# Completing a square for each off-diagonal term: one C–N σ bond and one lone pair of nitrosomethane with its C–N bond stretched to 2.30 Å

Nitrosomethane (CH₃NO, SMILES CN=O), with its C–N bond stretched from 1.44 to 2.30 Å. We keep 4 electrons in 3 localized RHF/6-31G* orbitals, and freeze the other 20. Filled in the mean field: 1 = σ(C–N), 2 = sp(N). Empty: 3 = σ*(C–N). Only the repulsion integrals that round to at least 40 millihartree in size are kept, and the mean field of the others is included in h.

H = Σ h_pq E_pq + ½ Σ (pq|rs) (E_pq E_rs − δ_qr E_ps), where E_pq = a†_p↑ a_q↑ + a†_p↓ a_q↓. It is defined by these rounded integrals, in units of 5 millihartree, with h_pq = h_qp and (pq|rs) = (qp|rs) = (rs|pq). Any others are zero.
h11 = −369, h22 = −496, h33 = −297, h12 = −31, h13 = 78
(11|11) = 100, (11|22) = 95, (11|33) = 94, (22|22) = 158, (22|33) = 87, (33|33) = 96
(12|12) = 11, (13|13) = 34, (23|23) = 9
(11|12) = 8, (11|13) = −12, (22|13) = −38
(12|23) = −10

Proved bounds are rounded outwards, the gaps between them come from the printed numbers, and a number after “at most” is rounded up. Means, estimates and other approximate numbers below are rounded one at a time, so a list of them can miss its exact total in the last digit, and one that shows as zero may just be small. The bounds and gains that are used to compare choices come from unrounded coefficients, so a proof with rounded ones can differ from them. Choices that are combined are tuned again together, so their gains do not simply add.

The aim is to bound the lowest energy E with two up and two down electrons from below, by using the Cauchy–Schwarz inequality to trade every term that moves electrons for terms that only count them.

## A trial state

H is small enough to diagonalize numerically, so we use the ground state and its energy to choose a short trial state, allowing up to nine configurations and 30 determinants in all. For an upper bound, mix these configurations, where |↑↓2⟩ means a†_1↑ a†_2↓ a†_3↑ a†_3↓ acting on the vacuum, and so on:
φ1 = |220⟩
φ2 = |022⟩
φ3 = |↑↓2⟩ − |↓↑2⟩
φ4 = |↑2↓⟩ − |↓2↑⟩
φ5 = |202⟩
φ6 = |2↑↓⟩ − |2↓↑⟩
The determinant |220⟩ has the energy −2·369 − 2·496 + 100 + 158 + 4·95 − 2·11 = −1114. By the Slater–Condon rules, the lower triangle of ⟨φi|H + 1114|φj⟩ is
φ1: 0
φ2: 34, 112
φ3: 0, −62, 352
φ4: 0, 24, 0, 172
φ5: 9, 11, −46, 20, 286
φ6: 0, 0, −96, 46, 0, 224
Take ψ = 100 φ1 − 32 φ2 − 7 φ3 + 5 φ4 − 3 φ5 − 3 φ6. Then ⟨ψ|H + 1114|ψ⟩ = −123462 and ⟨ψ|ψ⟩ = 11199, so E ≤ −1114 − 123462/11199 ≤ −1125.02.

## The terms to pay for

Write a1 = a_1↑ and b1 = a_1↓, x1 = a1†a1 and y1 = b1†b1 for their occupations, x1′ = 1 − x1, and so on. Let D be the part of H that is diagonal in these occupations. The ground state can be taken even or odd under reversing all spins. Then a term and its mirror image have the same mean, so we add their coefficients, and we average over each determinant and its mirror image. Measured from −1114, D has the values
|220⟩ 0, |↑2↓⟩ 52, |2↑↓⟩ 103, |022⟩ 112, |↑↓2⟩ 165, |202⟩ 286

The amplitude of a single hop can depend on the other occupations. Wherever the hop can act, we can rewrite it by using x + x′ = 1 and the fixed numbers of electrons: the x′ add up to 1 and the y′ add up to 1. We choose the form whose pieces will be cheapest, which usually means factors that are rarely 1 in ψ:
a2†a1: −62 + 16 y1 becomes −62 y1′ − 46 y2′ − 46 y3′
a3†a1: 156 − 24 y1 − 56 x2 − 76 y2 becomes 24 y1′ + 76 y2′

The rest of H is then Σ t (X + X†), with these terms.

| term | X | t | 2t ⟨X⟩ in ψ |
| --- | --- | --- | --- |
| 1 | a1†b2†b1a2 | 11 | 0.10 |
| 2 | a1†b3†b2a2 | −20 | −0.05 |
| 3 | a1†b3†b1a3 | 34 | 0.15 |
| 4 | a2†b2†b1a1 | 11 | 0.19 |
| 5 | a2†b3†b2a1 | −20 | −0.08 |
| 6 | a2†b3†b2a3 | 9 | 0.01 |
| 7 | a3†b3†b1a1 | 34 | −19.43 |
| 8 | a3†b3†b2a2 | 9 | −0.48 |
| 9 | y1′a2†a1 | −62 | −2.48 |
| 10 | y2′a2†a1 | −46 | −0.17 |
| 11 | y3′a2†a1 | −46 | −0.12 |
| 12 | y1′a3†a1 | 24 | −0.69 |
| 13 | y2′a3†a1 | 76 | −0.29 |

## Choosing how to factor each term

If X = ±A†B, and α and β are positive with αβ ≥ t², then
α A†A + β B†B + t (X + X†) = (αA ± tB)†(αA ± tB)/α + (β − t²/α) B†B ≥ 0.
So the term can be traded for −α A†A − β B†B, which is diagonal. In a state where these two have the means p and q, the best ratio is α/β = q/p, and the trade costs 2|t| √(pq). We want the factoring with the smallest pq, among those with at most two fermion operators in each factor. To estimate p and q, use ψ, adding 0.001 to the probability of every determinant, without normalizing again, so that none is free.

Term 3, a1†b3†b1a3:
(b3a1)†(b1a3): ⟨x1y3⟩ ≈ 0.0122 and ⟨x3y1⟩ ≈ 0.0122, which costs about 0.83
−(b1†a1)†(b3†a3): ⟨x1y1′⟩ ≈ 0.0086 and ⟨x3y3′⟩ ≈ 0.0050, which costs about 0.45
(a3†a1)†(b3†b1): ⟨x1x3′⟩ ≈ 0.899 and ⟨y1y3′⟩ ≈ 0.899, which costs about 61.13
(b1†b3)†(a1†a3): ⟨y1′y3⟩ ≈ 0.101 and ⟨x1′x3⟩ ≈ 0.101, which costs about 6.87
−(a3†b3)†(a1†b1): ⟨x3′y3⟩ ≈ 0.0050 and ⟨x1′y1⟩ ≈ 0.0086, which costs about 0.45
(a3†b1†)†(a1†b3†): ⟨x3′y1′⟩ ≈ 0.0032 and ⟨x1′y3′⟩ ≈ 0.0032, which costs about 0.22
Take (a3†b1†)†(a1†b3†).

Term 7, a3†b3†b1a1:
(b3a3)†(b1a1): ⟨x3y3⟩ ≈ 0.1050 and ⟨x1y1⟩ ≈ 0.8993, which costs about 20.90
−(b1†a3)†(b3†a1): ⟨x3y1′⟩ ≈ 0.0978 and ⟨x1y3′⟩ ≈ 0.8957, which costs about 20.13
(a1†a3)†(b3†b1): ⟨x1′x3⟩ ≈ 0.101 and ⟨y1y3′⟩ ≈ 0.899, which costs about 20.49
(b1†b3)†(a3†a1): ⟨y1′y3⟩ ≈ 0.101 and ⟨x1x3′⟩ ≈ 0.899, which costs about 20.49
−(a1†b3)†(a3†b1): ⟨x1′y3⟩ ≈ 0.0978 and ⟨x3′y1⟩ ≈ 0.8957, which costs about 20.13
(a1†b1†)†(a3†b3†): ⟨x1′y1′⟩ ≈ 0.09244 and ⟨x3′y3′⟩ ≈ 0.89394, which costs about 19.55
Take (a1†b1†)†(a3†b3†).

Term 9, y1′a2†a1:
(b1†a2)†(b1†a1): ⟨x2y1′⟩ ≈ 0.0957 and ⟨x1y1′⟩ ≈ 0.0086, which costs about 3.56
−(a1†b1†)†(a2†b1†): ⟨x1′y1′⟩ ≈ 0.092437 and ⟨x2′y1′⟩ ≈ 0.005375, which costs about 2.76
(y1′)†(a2†a1): ⟨y1′⟩ ≈ 0.101 and ⟨x1x2′⟩ ≈ 0.009, which costs about 3.74
(a1†a2)†(y1′): ⟨x1′x2⟩ ≈ 0.10104 and ⟨y1′⟩ ≈ 0.10104, which costs about 12.53
Take −(a1†b1†)†(a2†b1†).

Term 13, y2′a3†a1:
(b2†a3)†(b2†a1): ⟨x3y2′⟩ ≈ 0.0072 and ⟨x1y2′⟩ ≈ 0.0036, which costs about 0.77
−(a1†b2†)†(a3†b2†): ⟨x1′y2′⟩ ≈ 0.0054 and ⟨x3′y2′⟩ ≈ 0.0018, which costs about 0.47
(y2′)†(a3†a1): ⟨y2′⟩ ≈ 0.00898 and ⟨x1x3′⟩ ≈ 0.89897, which costs about 13.66
(a1†a3)†(y2′): ⟨x1′x3⟩ ≈ 0.101 and ⟨y2′⟩ ≈ 0.009, which costs about 4.58
Take −(a1†b2†)†(a3†b2†).

## Balancing the squares

Factor the other terms by the same rule. The bound will be the lowest value of what is left of D, so no determinant may be lowered too far. Each proof is tuned with a small margin for rounding and a slight preference for small α and β, which can lower its bound a little. With the ratios that suit ψ, |202⟩ would be left at about −99.3. Shifting the ratios numerically, to make the lowest value as high as possible, gives these.

| term | t | X | α A†A | β B†B | slack in ψ |
| --- | --- | --- | --- | --- | --- |
| 1 | 11 | (a2†b1†)†(a1†b2†) | 11 x2′y1′ | 11 x1′y2′ | 0.19 |
| 2 | −20 | (a2†b2†)†(a1†b3†) | 62.9 x2′y2′ | 6.36 x1′y3′ | 0.01 |
| 3 | 34 | (a3†b1†)†(a1†b3†) | 34 x3′y1′ | 34 x1′y3′ | 0.30 |
| 4 | 11 | (a1†b1†)†(a2†b2†) | 2.25 x1′y1′ | 53.9 x2′y2′ | 0.44 |
| 5 | −20 | (a1†b2†)†(a2†b3†) | 18.44 x1′y2′ | 21.7 x2′y3′ | 0.02 |
| 6 | 9 | (a3†b2†)†(a2†b3†) | 9 x3′y2′ | 9 x2′y3′ | 0.03 |
| 7 | 34 | (a1†b1†)†(a3†b3†) | 89.5 x1′y1′ | 12.92 x3′y3′ | 0.29 |
| 8 | 9 | (a2†b2†)†(a3†b3†) | 116 x2′y2′ | 0.7 x3′y3′ | 0.24 |
| 9 | −62 | −(a1†b1†)†(a2†b1†) | 18.05 x1′y1′ | 213 x2′y1′ | 0.10 |
| 10 | −46 | −(a1†b2†)†(a2†b2†) | 32.31 x1′y2′ | 65.5 x2′y2′ | 0.02 |
| 11 | −46 | −(a1†b3†)†(a2†b3†) | 19.24 x1′y3′ | 110 x2′y3′ | 0.01 |
| 12 | 24 | −(a1†b1†)†(a3†b1†) | 15.45 x1′y1′ | 37.3 x3′y1′ | 0.81 |
| 13 | 76 | −(a1†b2†)†(a3†b2†) | 70.1 x1′y2′ | 82.4 x3′y2′ | 0.09 |

What is left of D is
|220⟩ −13.62, |↑2↓⟩ −13.45, |2↑↓⟩ −13.05, |022⟩ −13.25, |↑↓2⟩ −12.925, |202⟩ −12.3
Its lowest value gives E ≥ −1114 − 13.62 = −1127.62. That is at most 2.60 below the upper bound. The slacks in the table account for 2.55, and determinants that are left above the lowest for 0.04. Rounding accounts for the remaining 0.01.

## Looking for better squares

No ratios can do much better with these squares, because they can't rule out a mixture of determinants with about these probabilities, each including its mirror image, in which the terms lower the energy by as much as the squares allow:
|220⟩ 0.764, |↑2↓⟩ 0.089, |2↑↓⟩ 0.015, |022⟩ 0.109, |↑↓2⟩ 0.018, |202⟩ 0.0045
These are rounded, and any under 0.000001 are left out, so they may not add up to exactly 1.

A new square can help only if it rules that mixture out.
- Another factoring can help only if its pq is smaller for the mixture.
- Putting 1 = a†a + aa† between A† and B, for any spin orbital, gives factors with one more fermion operator, which lower fewer determinants.
- A square of two products lets its term lower the energy, whatever its sign in ψ. If the term doesn't really lower the energy, add a third product that cancels the other two on ψ. Its cross terms change other terms' coefficients.

For each term, we scan all the other factorings, and all the ways to insert 1 just once in its present factoring, to find which cost least for the mixture. We also scan the terms' factors for a third product that cancels well. The candidates are the most promising few of each kind, judged by their costs and by the terms' signs in ψ.

With the best unrounded ratios, the squares so far give about −1127.53. Here are the candidates that the scan picks, with costs from the unrounded probabilities, and each with the rise from that when all the ratios are balanced again (computed, not proved).
1. Factor some of term 1 as (a2†a1)†(b2†b1). Its cost for the mixture goes from 0.20 to 0.47. Rise: 0.00.
2. Square a3†b1† + a1†b3† − 0.31 a1†b1† for term 3. That term's full cost for the mixture is 3.02, and it contributes 0.15 in ψ. Rise: 1.61.
3. Square a1†b1† + a2†b2† + 0.35 a3†b3† for term 4. That term's full cost for the mixture is 0.49, and it contributes 0.19 in ψ. Rise: 0.74.
4. Factor some of term 6 as (b2†b3)†(a2†a3). Its cost for the mixture goes from 0.14 to 0.38. Rise: 0.00.
5. Square a1†b2† − a3†b2† − 0.57 a2†b1† for term 13. That term's full cost for the mixture is 1.27, and it contributes −0.29 in ψ. Rise: 0.00.
We add them in turn, largest rise first, and keep up to four that each gain more than 0.03 plus 6% of the gap to the upper bound, both alone and on top of those already kept. If together they close less than 15% of that gap, we keep none.
Take candidates 2 and 3, for a bound of about −1125.31.

What can't be ruled out now is a mixture of determinants with about these probabilities, each including its mirror image, in which the terms lower the energy by as much as the squares allow:
|220⟩ 0.881, |↑2↓⟩ 0.0084, |2↑↓⟩ 0.0048, |022⟩ 0.093, |↑↓2⟩ 0.012, |202⟩ 0.0011
These are rounded, and any under 0.000001 are left out, so they may not add up to exactly 1.

With the best unrounded ratios, the squares so far give about −1125.31. Here are the candidates that the scan picks, with costs from the unrounded probabilities, and each with the rise from that when all the ratios are balanced again (computed, not proved).
1. Factor some of term 1 as −(b1†a1)†(b2†a2). Its cost for the mixture goes from 0.13 to 0.20. Rise: 0.00.
2. Square a2†b1† + a1†b2† + 0.44 a1†b1† for term 1. That term's full cost for the mixture is 0.13, and it contributes 0.10 in ψ. Rise: 0.21.
3. Factor some of term 6 as −(b2†a2)†(b3†a3). Its cost for the mixture goes from 0.04 to 0.13. Rise: 0.00.
4. Square a1†b2† + a2†b2† + 0.13 a1†b1† for term 10. That term's full cost for the mixture is 0.23, and it contributes −0.17 in ψ. Rise: 0.00.
5. Square a1†b2† − a3†b2† − 0.57 a2†b1† for term 13. That term's full cost for the mixture is 0.56, and it contributes −0.29 in ψ. Rise: 0.00.
Take candidate 2, for a bound of about −1125.10.

We allow only two rounds, so we stop here.

## The improved proof

With |A|² = A†A, subtract
34|a3†b1† + a1†b3† − 0.31 a1†b1†|², which takes 34 x3′y1′ + 34 x1′y3′ + 3.2674 x1′y1′ from D
25.7|a1†b1† + a2†b2† + 0.35 a3†b3†|², which takes 25.7 x1′y1′ + 25.7 x2′y2′ + 3.14825 x3′y3′ from D
64.1|a2†b1† + a1†b2† + 0.44 a1†b1†|², which takes 64.1 x2′y1′ + 64.1 x1′y2′ + 12.40976 x1′y1′ from D
That leaves t = −53.1 for term 1, t = 0 for term 3, t = −14.7 for term 4, t = 25.005 for term 7, t = 0.005 for term 8, t = −5.592 for term 9 and t = 2.92 for term 12.

| term | t | X | α A†A | β B†B | slack in ψ |
| --- | --- | --- | --- | --- | --- |
| 1 | −53.1 | (a2†b1†)†(a1†b2†) | 53.1 x2′y1′ | 53.1 x1′y2′ | 0.00 |
| 2 | −20 | (a2†b2†)†(a1†b3†) | 37.2 x2′y2′ | 10.76 x1′y3′ | 0.00 |
| 4 | −14.7 | (a1†b1†)†(a2†b2†) | 1.51 x1′y1′ | 144 x2′y2′ | 0.00 |
| 5 | −20 | (a1†b2†)†(a2†b3†) | 13.43 x1′y2′ | 29.8 x2′y3′ | 0.01 |
| 6 | 9 | (a3†b2†)†(a2†b3†) | 9 x3′y2′ | 9 x2′y3′ | 0.03 |
| 7 | 25.005 | (a1†b1†)†(a3†b3†) | 78.2 x1′y1′ | 8 x3′y3′ | 0.00 |
| 8 | 0.005 | (a2†b2†)†(a3†b3†) | 0.15 x2′y2′ | 0.01 x3′y3′ | 0.01 |
| 9 | −5.592 | −(a1†b1†)†(a2†b1†) | 1.12 x1′y1′ | 28 x2′y1′ | 0.00 |
| 10 | −46 | −(a1†b2†)†(a2†b2†) | 23.94 x1′y2′ | 88.4 x2′y2′ | 0.00 |
| 11 | −46 | −(a1†b3†)†(a2†b3†) | 31.87 x1′y3′ | 66.4 x2′y3′ | 0.00 |
| 12 | 2.92 | −(a1†b1†)†(a3†b1†) | 0.57 x1′y1′ | 15 x3′y1′ | 0.00 |
| 13 | 76 | −(a1†b2†)†(a3†b2†) | 51.12 x1′y2′ | 113 x3′y2′ | 0.03 |

What is left of D is
|220⟩ −11.15825, |↑2↓⟩ −10.815, |2↑↓⟩ −10.6, |022⟩ −10.77716, |↑↓2⟩ −10.445, |202⟩ −9.45
Its lowest value gives E ≥ −1114 − 11.15825 = −1125.15825. That is at most 0.14 below the upper bound. The slacks in the table account for 0.08, the squares of three products for 0.00, and determinants that are left above the lowest for 0.04. Rounding accounts for the remaining 0.02.

## Result

So, rounding outwards, −1125.16 ≤ E ≤ −1125.02 is proved for this Hamiltonian. The window is 0.14 wide (about 0.70 millihartree), against the 11.02 by which the upper bound lies below the lowest determinant. Diagonalizing in floating point gives E ≈ −1125.04, which isn't part of the proof.

# The same method for 4 electrons in 3 orbitals of nitrosomethane with its C–N bond stretched to 3.30 Å

Nitrosomethane (CH₃NO, SMILES CN=O), with its C–N bond stretched from 1.44 to 3.30 Å. Bond lengths in Å: N–O 1.21. We keep 4 electrons in 3 localized RHF/6-31G* orbitals, and freeze the other 20. Filled in the mean field: 1 = σ(C–N), 2 = sp(N). Empty: 3 = σ*(C–N–O). Only the repulsion integrals that round to at least 10 millihartree in size are kept, and the mean field of the others is included in h.

H = Σ h_pq E_pq + ½ Σ (pq|rs) (E_pq E_rs − δ_qr E_ps), where E_pq = a†_p↑ a_q↑ + a†_p↓ a_q↓. It is defined by these rounded integrals, in units of 5 millihartree, with h_pq = h_qp and (pq|rs) = (qp|rs) = (rs|pq). Any others are zero.
h11 = −322, h22 = −490, h33 = −264, h12 = −7, h13 = 91, h23 = 5
(11|11) = 82, (11|22) = 91, (11|33) = 77, (22|22) = 155, (22|33) = 77, (33|33) = 81
(12|12) = 13, (13|13) = 36, (23|23) = 9
(11|12) = 3, (11|13) = −15, (11|23) = −3, (22|12) = −2, (22|13) = −44, (33|12) = 2, (33|13) = −2, (33|23) = −2
(12|23) = −11

The aim is to bound the lowest energy E with two up and two down electrons from below, by using the Cauchy–Schwarz inequality to trade every term that moves electrons for terms that only count them.

## A trial state

H is small enough to diagonalize numerically, so we use the ground state and its energy to choose a short trial state, allowing up to nine configurations and 30 determinants in all. For an upper bound, mix these configurations, where |↑2↓⟩ means a†_1↑ a†_2↑ a†_2↓ a†_3↓ acting on the vacuum, and so on:
φ1 = |220⟩
φ2 = |022⟩
φ3 = |↑2↓⟩ − |↓2↑⟩
φ4 = |202⟩
The determinant |220⟩ has the energy −2·322 − 2·490 + 82 + 155 + 4·91 − 2·13 = −1049. By the Slater–Condon rules, the lower triangle of ⟨φi|H + 1049|φj⟩ is
φ1: 0
φ2: 36, 67
φ3: −2, 24, 130
φ4: 9, 13, 22, 276
Take ψ = 50 φ1 − 23 φ2 + 4 φ3 − φ4. Then ⟨ψ|H + 1049|ψ⟩ = −50695 and ⟨ψ|ψ⟩ = 3062, so E ≤ −1049 − 50695/3062 ≤ −1065.55.

## The terms to pay for

The ground state can be taken even or odd under reversing all spins. Then a term and its mirror image have the same mean, so we add their coefficients, and we average over each determinant and its mirror image. Measured from −1049, D has the values
|220⟩ 0, |↑2↓⟩ 29, |022⟩ 67, |2↑↓⟩ 97, |↑↓2⟩ 144, |202⟩ 276

The amplitude of a single hop can depend on the other occupations. Wherever the hop can act, we can rewrite it by using x + x′ = 1 and the fixed numbers of electrons: the x′ add up to 1 and the y′ add up to 1. We choose the form whose pieces will be cheapest, which usually means factors that are rarely 1 in ψ:
a2†a1: −14 + 6 y1 − 4 y2 + 4 x3 + 4 y3 becomes −10 y1′ − 8 y3′
a3†a1: 182 − 30 y1 − 66 x2 − 88 y2 − 4 y3 becomes 24 y1′ + 82 y2′ − 2 y3′
a3†a2: 10 − 6 x1 − 6 y1 − 4 y3 becomes −6 y2′ − 2 y3′

The rest of H is then Σ t (X + X†), with these terms.

| term | X | t | 2t ⟨X⟩ in ψ |
| --- | --- | --- | --- |
| 1 | a1†b2†b1a2 | 13 | 0.00 |
| 2 | a1†b3†b2a2 | −22 | −0.06 |
| 3 | a1†b3†b1a3 | 36 | 0.38 |
| 4 | a2†b2†b1a1 | 13 | 0.20 |
| 5 | a2†b3†b2a1 | −22 | 0.00 |
| 6 | a2†b3†b2a3 | 9 | 0.00 |
| 7 | a3†b3†b1a1 | 36 | −27.04 |
| 8 | a3†b3†b2a2 | 9 | −0.29 |
| 9 | y1′a2†a1 | −10 | 0.00 |
| 10 | y3′a2†a1 | −8 | 0.00 |
| 11 | y1′a3†a1 | 24 | −1.44 |
| 12 | y2′a3†a1 | 82 | 0.00 |
| 13 | y3′a3†a1 | −2 | −0.26 |
| 14 | y2′a3†a2 | −6 | 0.00 |
| 15 | y3′a3†a2 | −2 | 0.00 |

## Choosing how to factor each term

Term 3, a1†b3†b1a3:
(b3a1)†(b1a3): ⟨x1y3⟩ ≈ 0.0096 and ⟨x3y1⟩ ≈ 0.0096, which costs about 0.69
−(b1†a1)†(b3†a3): ⟨x1y1′⟩ ≈ 0.0072 and ⟨x3y3′⟩ ≈ 0.0072, which costs about 0.52
(a3†a1)†(b3†b1): ⟨x1x3′⟩ ≈ 0.8247 and ⟨y1y3′⟩ ≈ 0.8247, which costs about 59.38
(b1†b3)†(a1†a3): ⟨y1′y3⟩ ≈ 0.181 and ⟨x1′x3⟩ ≈ 0.181, which costs about 13.03
−(a3†b3)†(a1†b1): ⟨x3′y3⟩ ≈ 0.0072 and ⟨x1′y1⟩ ≈ 0.0072, which costs about 0.52
(a3†b1†)†(a1†b3†): ⟨x3′y1′⟩ ≈ 0.0062 and ⟨x1′y3′⟩ ≈ 0.0062, which costs about 0.45
Take (a3†b1†)†(a1†b3†).

Term 7, a3†b3†b1a1:
(b3a3)†(b1a1): ⟨x3y3⟩ ≈ 0.177 and ⟨x1y1⟩ ≈ 0.821, which costs about 27.45
−(b1†a3)†(b3†a1): ⟨x3y1′⟩ ≈ 0.1748 and ⟨x1y3′⟩ ≈ 0.8185, which costs about 27.23
(a1†a3)†(b3†b1): ⟨x1′x3⟩ ≈ 0.181 and ⟨y1y3′⟩ ≈ 0.825, which costs about 27.82
(b1†b3)†(a3†a1): ⟨y1′y3⟩ ≈ 0.181 and ⟨x1x3′⟩ ≈ 0.825, which costs about 27.82
−(a1†b3)†(a3†b1): ⟨x1′y3⟩ ≈ 0.1748 and ⟨x3′y1⟩ ≈ 0.8185, which costs about 27.23
(a1†b1†)†(a3†b3†): ⟨x1′y1′⟩ ≈ 0.1738 and ⟨x3′y3′⟩ ≈ 0.8175, which costs about 27.14
Take (a1†b1†)†(a3†b3†).

Term 11, y1′a3†a1:
(b1†a3)†(b1†a1): ⟨x3y1′⟩ ≈ 0.17476 and ⟨x1y1′⟩ ≈ 0.00723, which costs about 1.71
−(a1†b1†)†(a3†b1†): ⟨x1′y1′⟩ ≈ 0.1738 and ⟨x3′y1′⟩ ≈ 0.0062, which costs about 1.58
(y1′)†(a3†a1): ⟨y1′⟩ ≈ 0.18099 and ⟨x1x3′⟩ ≈ 0.82469, which costs about 18.54
(a1†a3)†(y1′): ⟨x1′x3⟩ ≈ 0.181 and ⟨y1′⟩ ≈ 0.181, which costs about 8.69
Take −(a1†b1†)†(a3†b1†).

Term 12, y2′a3†a1:
(b2†a3)†(b2†a1): ⟨x3y2′⟩ ≈ 0.0023 and ⟨x1y2′⟩ ≈ 0.0023, which costs about 0.38
−(a1†b2†)†(a3†b2†): ⟨x1′y2′⟩ ≈ 0.001 and ⟨x3′y2′⟩ ≈ 0.001, which costs about 0.16
(y2′)†(a3†a1): ⟨y2′⟩ ≈ 0.00333 and ⟨x1x3′⟩ ≈ 0.82469, which costs about 8.59
(a1†a3)†(y2′): ⟨x1′x3⟩ ≈ 0.180988 and ⟨y2′⟩ ≈ 0.003327, which costs about 4.02
Take −(a1†b2†)†(a3†b2†).

## Balancing the squares

Factor the other terms by the same rule. With the ratios that suit ψ, |202⟩ would be left at about −149.1. Shifting the ratios numerically, to make the lowest value as high as possible, gives these.

| term | t | X | α A†A | β B†B | slack in ψ |
| --- | --- | --- | --- | --- | --- |
| 1 | 13 | (a2†b1†)†(a1†b2†) | 13 x2′y1′ | 13 x1′y2′ | 0.00 |
| 2 | −22 | (a2†b2†)†(a1†b3†) | 129 x2′y2′ | 3.76 x1′y3′ | 0.00 |
| 3 | 36 | (a3†b1†)†(a1†b3†) | 36 x3′y1′ | 36 x1′y3′ | 0.75 |
| 4 | 13 | (a1†b1†)†(a2†b2†) | 2.25 x1′y1′ | 75.3 x2′y2′ | 0.61 |
| 5 | −22 | (a1†b2†)†(a2†b3†) | 30.6 x1′y2′ | 15.82 x2′y3′ | 0.00 |
| 6 | 9 | (a3†b2†)†(a2†b3†) | 9 x3′y2′ | 9 x2′y3′ | 0.00 |
| 7 | 36 | (a1†b1†)†(a3†b3†) | 62.5 x1′y1′ | 20.74 x3′y3′ | 0.69 |
| 8 | 9 | (a2†b2†)†(a3†b3†) | 90 x2′y2′ | 0.9 x3′y3′ | 0.47 |
| 9 | −10 | −(a1†b1†)†(a2†b1†) | 0.62 x1′y1′ | 162 x2′y1′ | 0.11 |
| 10 | −8 | −(a1†b3†)†(a2†b3†) | 0.69 x1′y3′ | 94 x2′y3′ | 0.00 |
| 11 | 24 | −(a1†b1†)†(a3†b1†) | 24.2 x1′y1′ | 23.81 x3′y1′ | 2.86 |
| 12 | 82 | −(a1†b2†)†(a3†b2†) | 114 x1′y2′ | 58.99 x3′y2′ | 0.00 |
| 13 | −2 | −(a1†b3†)†(a3†b3†) | 3.4 x1′y3′ | 1.18 x3′y3′ | 0.72 |
| 14 | −6 | −(a2†b2†)†(a3†b2†) | 3 x2′y2′ | 12 x3′y2′ | 0.00 |
| 15 | −2 | −(a2†b3†)†(a3†b3†) | 40 x2′y3′ | 0.1 x3′y3′ | 0.08 |

What is left of D is
|220⟩ −22.92, |↑2↓⟩ −22.83, |022⟩ −22.57, |2↑↓⟩ −22.405, |↑↓2⟩ −22.3, |202⟩ −21.3
Its lowest value gives E ≥ −1049 − 22.92 = −1071.92. That is at most 6.37 below the upper bound. The slacks in the table account for 6.29, and determinants that are left above the lowest for 0.06. Rounding accounts for the remaining 0.02.

## Looking for better squares

No ratios can do much better with these squares, because they can't rule out a mixture of determinants with about these probabilities, each including its mirror image, in which the terms lower the energy by as much as the squares allow:
|220⟩ 0.495, |↑2↓⟩ 0.333, |022⟩ 0.163, |2↑↓⟩ 0.0024, |↑↓2⟩ 0.0012, |202⟩ 0.0048
These are rounded, and any under 0.000001 are left out, so they may not add up to exactly 1.

With the best unrounded ratios, the squares so far give about −1071.81. Here are the candidates that the scan picks, with costs from the unrounded probabilities, and each with the rise from that when all the ratios are balanced again (computed, not proved).
1. Square a3†b1† + a1†b3† − 0.35 a1†b1† for term 3. That term's full cost for the mixture is 11.99, and it contributes 0.38 in ψ. Rise: 5.21.
2. Square a1†b1† + a2†b2† + 0.48 a3†b3† for term 4. That term's full cost for the mixture is 0.73, and it contributes 0.20 in ψ. Rise: 0.95.
3. Square a1†b1† − a3†b1† + 0.38 a3†b3† for term 11. That term's full cost for the mixture is 7.91, and it contributes −1.44 in ψ. Rise: 0.00.
4. Factor some of term 13 as (b3†a3)†(b3†a1). Its cost for the mixture goes from 1.15 to 1.15. Rise: 0.00.
5. Factor some of term 14 as (b2†a3)†(b2†a2). Its cost for the mixture goes from 0.03 to 0.04. Rise: 0.00.
Take candidates 1 and 2, for a bound of about −1065.80.

What can't be ruled out now is a mixture of determinants with about these probabilities, each including its mirror image, in which the terms lower the energy by as much as the squares allow:
|220⟩ 0.804, |↑2↓⟩ 0.030, |022⟩ 0.163, |2↑↓⟩ 0.0012, |↑↓2⟩ 0.0010, |202⟩ 0.00036
These are rounded, and any under 0.000001 are left out, so they may not add up to exactly 1.

With the best unrounded ratios, the squares so far give about −1065.80. Here are the candidates that the scan picks, with costs from the unrounded probabilities, and each with the rise from that when all the ratios are balanced again (computed, not proved).
1. Square a2†b2† + a3†b3† + 2.1 a1†b1† for term 8. That term's full cost for the mixture is 0.31, and it contributes −0.29 in ψ. Rise: 0.00.
2. Square a1†b1† − a3†b1† + 0.38 a3†b3† for term 11. That term's full cost for the mixture is 2.39, and it contributes −1.44 in ψ. Rise: 0.00.
3. Factor some of term 13 as (b3†a3)†(b3†a1). Its cost for the mixture goes from 0.44 to 0.45. Rise: 0.00.
4. Square a1†b3† + a3†b3† + 2 a1†b1† for term 13. That term's full cost for the mixture is 0.44, and it contributes −0.26 in ψ. Rise: 0.08.
5. Factor some of term 14 as (b2†a3)†(b2†a2). Its cost for the mixture goes from 0.01 to 0.01. Rise: 0.00.
Take candidate 4, for a bound of about −1065.72.

We allow only two rounds, so we stop here.

## The improved proof

With |A|² = A†A, subtract
36|a3†b1† + a1†b3† − 0.35 a1†b1†|², which takes 36 x3′y1′ + 36 x1′y3′ + 4.41 x1′y1′ from D
18.7|a1†b1† + a2†b2† + 0.48 a3†b3†|², which takes 18.7 x1′y1′ + 18.7 x2′y2′ + 4.30848 x3′y3′ from D
2|a1†b3† + a3†b3† + 2 a1†b1†|², which takes 2 x1′y3′ + 2 x3′y3′ + 8 x1′y1′ from D
That leaves t = 0 for term 3, t = −5.7 for term 4, t = 23.024 for term 7, t = 0.024 for term 8, t = 2.8 for term 11 and t = 0 for term 13.

| term | t | X | α A†A | β B†B | slack in ψ |
| --- | --- | --- | --- | --- | --- |
| 1 | 13 | (a2†b1†)†(a1†b2†) | 13 x2′y1′ | 13 x1′y2′ | 0.00 |
| 2 | −22 | (a2†b2†)†(a1†b3†) | 127 x2′y2′ | 3.82 x1′y3′ | 0.00 |
| 4 | −5.7 | (a1†b1†)†(a2†b2†) | 0.24 x1′y1′ | 136 x2′y2′ | 0.00 |
| 5 | −22 | (a1†b2†)†(a2†b3†) | 23.6 x1′y2′ | 20.51 x2′y3′ | 0.00 |
| 6 | 9 | (a3†b2†)†(a2†b3†) | 9 x3′y2′ | 9 x2′y3′ | 0.00 |
| 7 | 23.024 | (a1†b1†)†(a3†b3†) | 50.9 x1′y1′ | 10.42 x3′y3′ | 0.01 |
| 8 | 0.024 | (a2†b2†)†(a3†b3†) | 1.2 x2′y2′ | 0.01 x3′y3′ | 0.01 |
| 9 | −10 | −(a1†b1†)†(a2†b1†) | 0.55 x1′y1′ | 182 x2′y1′ | 0.10 |
| 10 | −8 | −(a1†b3†)†(a2†b3†) | 1.96 x1′y3′ | 32.8 x2′y3′ | 0.01 |
| 11 | 2.8 | −(a1†b1†)†(a3†b1†) | 0.72 x1′y1′ | 11 x3′y1′ | 0.01 |
| 12 | 82 | −(a1†b2†)†(a3†b2†) | 88.2 x1′y2′ | 76.24 x3′y2′ | 0.00 |
| 14 | −6 | −(a2†b2†)†(a3†b2†) | 8.45 x2′y2′ | 4.27 x3′y2′ | 0.00 |
| 15 | −2 | −(a2†b3†)†(a3†b3†) | 75 x2′y3′ | 0.06 x3′y3′ | 0.05 |

What is left of D is
|220⟩ −16.79848, |↑2↓⟩ −16.39, |022⟩ −16.52, |2↑↓⟩ −16.41, |↑↓2⟩ −15.9, |202⟩ −15.35
Its lowest value gives E ≥ −1049 − 16.79848 = −1065.79848. That is at most 0.25 below the upper bound. The slacks in the table account for 0.19, the squares of three products for 0.00, and determinants that are left above the lowest for 0.05. Rounding accounts for the remaining 0.01.

## Result

So, rounding outwards, −1065.80 ≤ E ≤ −1065.55 is proved for this Hamiltonian. The window is 0.25 wide (about 1.3 millihartree), against the 16.55 by which the upper bound lies below the lowest determinant. Diagonalizing in floating point gives E ≈ −1065.61, which isn't part of the proof.